TM gap above band 6 of a hexagonal photonic crystal of round rods, with plane group p3

Light in the plane of an infinite crystal obeys −∇²E = (2πν)² εE, for the field perpendicular to the plane, where ν is 1 over the vacuum wavelength. The cell is spanned by two unit vectors 120° apart. With centres in fractional coordinates, ε = 12 in discs of radius 0.05 centred at (1/6, 1/2), (1/3, 5/6) and (1/2, 2/3); ε = 12 in discs of radius 0.04 centred at (13/30, 1/3), (2/3, 0.1) and (0.9, 17/30); and ε = 1 elsewhere. Bound max ν₆(k) and min ν₇(k) over the Brillouin zone.

Bounds, including that on |k|, are rounded outwards (lower ones down, upper ones up). So are the percentages that bound gap/midgap, which come from the printed bounds on ν.

Wave vectors are listed in the reciprocal basis, so exp(2πi G·r) is periodic for integers G = (h, j), and |G|² = (4/3)[h² + hj + j²]. The discs fill f = 3×π×0.05²/(√3/2) ≈ 0.02721 and 3×π×0.04²/(√3/2) ≈ 0.01741 of the cell. So ε has mean 1.491 and Fourier coefficients 11 × Σ f F S, where F = 2J₁(x)/x at x = 2π|G| × radius, and S is the mean of exp(−2πi G·r) over the centres. These are the first few, with each entry calculated from unrounded values:

G | G² | x | F | S | coefficient
(1, 0) | 4/3 | 0.36, 0.29 | 0.984, 0.990 | −0.333 − 0.577i, −0.202 + 0.349i | −0.136 − 0.104i
(1, 1) | 4 | 0.63, 0.50 | 0.951, 0.969 | 0.167 − 0.289i, −0.256 + 0.594i | −0.0001 + 0.028i
(2, 0) | 16/3 | 0.73, 0.58 | 0.936, 0.958 | 0, 0.159 + 0.276i | 0.029 + 0.051i
(1, 2) | 28/3 | 0.96, 0.77 | 0.889, 0.928 | 0.667, 0.819 − 0.018i | 0.323 − 0.003i
(2, 1) | 28/3 | 0.96, 0.77 | 0.889, 0.928 | −0.333 + 0.577i, −0.425 − 0.700i | −0.164 + 0.029i
(3, 0) | 12 | 1.09, 0.87 | 0.859, 0.908 | −0.333, 0.127 | −0.064
(2, 2) | 16 | 1.26, 1.01 | 0.815, 0.879 | −0.5 − 0.866i, −0.348 + 0.274i | −0.180 − 0.165i

Write [g] for a function's matrix in the kept plane waves. Ritz's method, with [ε], gives upper bounds. By Cauchy–Schwarz, multiplication by a positive g is at least the operator that is [1/g]⁻¹ on those waves and 0 on the rest. Apply that to g = c − ε, with a constant c > 12. The omitted waves then decouple and see ε = c. So replacing [ε] by c − [1/g]⁻¹ gives lower bounds, so long as each omitted wave has |k + G|² ≥ cν².

Symmetry and time reversal leave 1/6 of the zone, a triangle with corners Γ = (0, 0), K′ = (2/3, −1/3) and K = (1/3, 1/3). There |k| ≤ 0.667, so c = (least omitted |G| − 0.667)²/1.22², rounded down, serves up to ν = 1.22. Where a coarse search puts the edges:

waves | next G² | c | ν₆ at M = (1/2, 0) | ν₇ at Γ | time
13 | 16/3 | 1.81 | ≤ 1.154, no lower bound | ≤ 1.096, no lower bound | 5 ms
43 | 52/3 | 8.21 | ≤ 1.032, no lower bound | ≤ 1.083, no lower bound | 7 ms
121 | 48 | 26.3 | [0.916, 0.987] | [1.051, 1.073] | 63 ms
349 | 388/3 | 77 | [0.9640, 0.9720] | [1.0653, 1.0677] | 0.96 s

With 349 waves, the symmetry points and corners have:

k | vacuum ν² | ν₆ | ν₇
Γ | 0, 4/3 (×6) | [0.894, 0.901] | [1.065, 1.068]
M = (1/2, 0) | 1/3 (×2), 1 (×2), 7/3 (×4) | [0.964, 0.972] | [1.131, 1.138]
K′ | 4/9 (×3), 16/9 (×3), 28/9 (×6) | [0.939, 0.947] | [1.130, 1.137]

The quadratic form is convex in k. So on a triangle, the top Ritz value in the centre's six lowest states is greatest at a corner, and bounds ν₆ from above. Five triangles give ν₆ ≤ 1.001:

corners | its ν there
Γ, (1/3, −1/6), (1/6, 1/6) | 0.938, 0.976, 0.975
(1/6, 1/6), (1/3, −1/6), (1/3, 1/12) | 0.963, 0.975, 0.971
(1/6, 1/6), (1/3, 1/12), K | 0.967, 0.969, 0.974
(1/3, −1/6), (1/2, 0), K | 0.985, 0.981, 1.001
(1/3, −1/6), K′, (1/2, 0) | 0.975, 0.971, 0.996

For ν₇, take the lower-bound form, replace it by its tangent in k at the centre, and add a large penalty, of rank six, on its own six lowest states there. The least eigenvalue is then at most ν₇², and concave in k, so it's least at a corner. Five triangles give ν₇ ≥ 1.047:

corners | its ν there
Γ, (1/6, −1/12), (1/12, 1/12) | 1.052, 1.075, 1.075
(1/12, 1/12), (1/6, −1/12), (1/6, 1/6) | 1.083, 1.063, 1.103
(1/6, −1/12), (1/3, −1/6), (1/6, 1/6) | 1.076, 1.099, 1.085
(1/6, 1/6), (1/3, −1/6), K | 1.107, 1.057, 1.092
(1/3, −1/6), K′, K | 1.091, 1.080, 1.047

Now bisect the worst cell repeatedly, each half keeping its parent's bound if that is better.

triangles | max ν₆ ≤ | min ν₇ ≥ | gap/midgap ≥ | time
1 + 1 | 1.049 | 0.965 | not proved | 0.4 s
5 + 5 | 1.001 | 1.047 | 4.4% | 2.6 s
20 + 20 | 0.976 | 1.065 | 8.7% | 10 s
80 + 20 | 0.972 | 1.065 | 9.1% | 17 s

So 0.972 < ν < 1.065 has no TM mode. Conversely ν₆ ≥ 0.964 at M = (1/2, 0) and ν₇ ≤ 1.0677 at Γ, which encloses both edges and limits the ratio to 10.3%. Before rounding, the cutoff's uncertainty in those two levels makes up nearly all of the enclosures' combined width. Those two Ritz states hold 75% and 18% of their electric energy where ε = 12.

TE modes fill this gap: band 3 runs from below 0.651 at K′ to above 1.068 at Γ.

With 151 waves and other sizes:

radius | max ν₆ | min ν₇
0.035, 0.025 | [1.081, 1.210] | [1.095, 1.122]
0.045, 0.035 | [0.953, 1.050] | [1.060, 1.090]
0.055, 0.045 | [0.858, 0.922] | [1.030, 1.055]
0.065, 0.055 | [0.783, 0.825] | [1.004, 1.024]